Relaxation rate of a facilitated spin chain with a softened constraint

In equilibrium the sites of an infinite chain independently hold 0 or 1, with probabilities 4/5 and 1/5. Site i is redrawn at rate 1 if at least one of the sets {i + 1} and {i + 2} holds only 1's, and at rate 1/10 otherwise. Bound the generator's gap Δ.

All bounds are rounded outwards (lower ones down, upper ones up). The percentage width comes from the printed bounds, as does the percentage after “at least”, which is rounded down.

Minus the generator is H = Σhᵢ, where hᵢ = g(1 − average over site i), and the rate g depends on the context, which is written with a dot for that site. Comparison with independent sites gives Δ ≥ 1/10.

On 2 free sites (in parentheses) between fixed ones, the nonzero blocks of H are
(00,01,10,11)00: [[2,−1,−1,0], [−4,14,0,−10], [−4,0,5,−1], [0,−40,−4,44]]/50, characteristic polynomial x(10x − 1)(125x² − 150x + 16), eigenvalues 0, 1/10, (15 − √145)/25, (15 + √145)/25
(00,01,10,11)01: [[11,−10,−1,0], [−40,50,0,−10], [−4,0,14,−10], [0,−40,−40,80]]/50, eigenvalues 0, 1/5, 1, 19/10
(00,01,10,11)10 (and 1 more with this spectrum): [[2,−1,−1,0], [−4,5,0,−1], [−4,0,5,−1], [0,−4,−4,8]]/5, eigenvalues 0, 1 (×2), 2

On 3 free sites, the slowest blocks of H are
(000,001,010,011,100,101,110,111)00: [[3,−1,−1,0,−1,0,0,0], [−4,24,0,−10,0,−10,0,0], [−4,0,15,−1,0,0,−10,0], [0,−40,−4,54,0,0,0,−10], [−4,0,0,0,6,−1,−1,0], [0,−40,0,0,−4,54,0,−10], [0,0,−40,0,−4,0,45,−1], [0,0,0,−40,0,−40,−4,84]]/50, eigenvalues 0, 1/10, (15 − √145)/25, 0.137, 1.07, …
(000,001,010,011,100,101,110,111)01: [[12,−10,−1,0,−1,0,0,0], [−40,60,0,−10,0,−10,0,0], [−4,0,24,−10,0,0,−10,0], [0,−40,−40,90,0,0,0,−10], [−4,0,0,0,15,−10,−1,0], [0,−40,0,0,−40,90,0,−10], [0,0,−40,0,−4,0,54,−10], [0,0,0,−40,0,−40,−40,120]]/50, characteristic polynomial x(5x − 1)(x − 1)(10x − 19)(3125x⁴ − 19375x³ + 39025x² − 27965x + 4506), eigenvalues 0, 1/5, 0.223, 1, 1.16, …

A short certificate, checked exactly, is M = −0.03{h₁,h₂} + 0.6{h₂,h₃} + 0.25{h₃,h₄} + 0.18{h₄,h₅} + 0.57{h₁,h₃} + 0.11{h₂,h₄} + 0.32{h₃,h₅} + 0.3{h₁,h₄} + 0.7{h₂,h₅} + {h₁,h₅} + ΣᵢΣ_P aᵢ(P) g(P) Pᵢ ≥ 0, where h = Σg(P) P, with one projector P for each context:
context | g | a₁, a₂, a₃, a₄, a₅ | g − Σa
·00 | 1/10 | 0.01, −0.01, −0.01, 0, 0.01 | 0.1
·01 | 1 | 0.3, 0.05, 0.4, 0.05, 0.1 | 0.1
·10 | 1 | 0.03, 0.32, 0.25, 0.2, 0.1 | 0.1
·11 | 1 | −0.2, 0.35, 0.4, 0.2, 0.15 | 0.1
The anticommutators have total weight 1 at each distance up to 4, as in H², and farther terms commute and have products ≥ 0. So the translates of M add up to at most H² − 0.1H, and Δ ≥ 0.1.

Upper bounds. A test function Σₓe^(ikx)uₓ gives Δ ≤ f/S, its Dirichlet form over its variance, per site. Below, [w] is 1 where the string w occurs and 0 elsewhere. For u = [000000] at k = 0, f sums probability × rate × |change|² over one direction of each move that contributes: 00000(1→0)00000 0.0215 × 2/25 × 36; 00000(1→0)00001 0.00537 × 2/25 × 25; 00000(1→0)0001 0.00671 × 2/25 × 16; 00000(1→0)001 0.00839 × 2/25 × 9; 00000(1→0)01 0.0105 × 4/5 × 4; 00000(1→0)1 0.0131 × 4/5 × 1; 10000(1→0)00000 0.00537 × 2/25 × 25; 10000(1→0)00001 0.00134 × 2/25 × 16; 10000(1→0)0001 0.00168 × 2/25 × 9; 10000(1→0)001 0.00210 × 2/25 × 4; 10000(1→0)01 0.00262 × 4/5 × 1; 1000(1→0)00000 0.00671 × 2/25 × 16; 1000(1→0)00001 0.00168 × 2/25 × 9; 1000(1→0)0001 0.00210 × 2/25 × 4; 1000(1→0)001 0.00262 × 2/25 × 1; 100(1→0)00000 0.00839 × 2/25 × 9; 100(1→0)00001 0.00210 × 2/25 × 4; 100(1→0)0001 0.00262 × 2/25 × 1; 10(1→0)00000 0.0105 × 2/25 × 4; 10(1→0)00001 0.00262 × 2/25 × 1; 1(1→0)00000 0.0131 × 2/25 × 1. S is the Fourier sum of the covariances at all distances, and both come from unrounded values. The best few distinct bounds from each length of string, with k the best multiple of π/2 or π/3 for each u:
u | mean | covariance at distance 0, 1, … | k | S | f | Δ ≤
[0] | 4/5 | 4/25 | 0 | 4/25 | 212/3125 | 53/125
[00] | 16/25 | 144/625, 64/625 | 0 | 272/625 | 2304/15625 | 144/425
[10] | 4/25 | 84/625, −16/625 | π | 116/625 | 996/15625 | 249/725
[000] | 64/125 | 0.250, 0.147, 0.0655 | 0 | 2112/3125 | 2464/15625 | 7/30
[100] | 16/125 | 0.112, −256/15625, −256/15625 | π/2 | 2256/15625 | 2464/78125 | 154/705
[0000] | 256/625 | 0.242, 0.160, 0.0944, 0.0419 | 0 | 0.834 | 0.166 | 0.200
[00000] | 1024/3125 | 0.220, 0.155, 0.102, 0.0604, … | 0 | 0.9090 | 0.1706 | 0.188
[000000] | 0.262 | 0.193, 0.141, 0.0991, 0.0655, … | 0 | 0.916 | 0.170 | 0.186
Optimizing u on 2, 3, 7, 9 sites (2, 4, 64, 256 parameters, 0.4 s) gives Δ ≤ 0.337, 0.206, 0.1714, 0.1707.

Lower bounds. Let εₘ be the least nonzero level of m consecutive terms with the worst fixed boundary. Terms more than 2 apart commute, so their products are ≥ 0, and ‖h‖ ≤ 1. Squaring the block and adding its translates, as Knabe did, then gives Δ ≥ (mεₘ − 2²)/(m − 2), which no length below makes positive. More flexibly, a semidefinite program makes Σᵢⱼhᵢhⱼ/(m − |i − j|) − γΣhᵢ/m + Y⊗1 − 1⊗Y ≥ 0 on the block, where Y acts on the excited states of m − 1 terms, within each class of strings that they connect. Over all translates Y cancels and only distant products are missing, so H² ≥ γH and Δ ≥ γ.
m | largest matrix | εₘ ≥ | that boundary | unknowns in Y | γ | seconds
3 | 8 | 1/10 | …00 | 24 | fails (≈ −0.081) | 0.01
4 | 16 | 1/10 | …00 | 112 | 0.0669 | 0.03
5 | 32 | 1/10 | …00 | 480 | 0.157 | 0.1
6 | 64 | 1/10 | …00 | 1984 | 0.1664 | 2
7 | 128 | 0.099999 | …00 | 8064 | 0.1695 | 82
8 | 256 | 0.099999 | …00 | – | not run | 0.1

What mattered at m = 6. Each version of that inequality is limited by a worst block state (uncertified), whose products at distance 0, 1, … add up to about the best γ, in units of its energy. With Y = 0 it has ≈0, ≈0, ≈0, 69, 8, 23% of its energy on successive terms, whereas Y forces equal shares.
version | % of its energy in the leading contexts | products by distance | γ
Y = 0 | ·00: 49, ·01: 47, ·10: 3, ·11: 1 | 0.5635, −0.0116, −0.4953, ≈0, ≈0, ≈0 | 0.0566
no products beyond distance 2 | ·00: 81, ·01: 13, ·10: 5, ·11: 1 | 0.270, −0.026, −0.137 | 0.107
full | ·00: 81, ·01: 13, ·10: 5, ·11: 1 | 0.272, −0.029, −0.110, 0.018, 0.013, 0.002 | 0.1664

So 0.1695 ≤ Δ ≤ 0.1707, a width of 0.70% of the upper bound. The level ε₈ ≤ 0.100001, with ≈0, ≈0, ≈0, ≈0, ≈0, ≈0, ≈0, 100% of its energy on successive terms, lies at least 41% below Δ: the ends put it inside the bulk gap.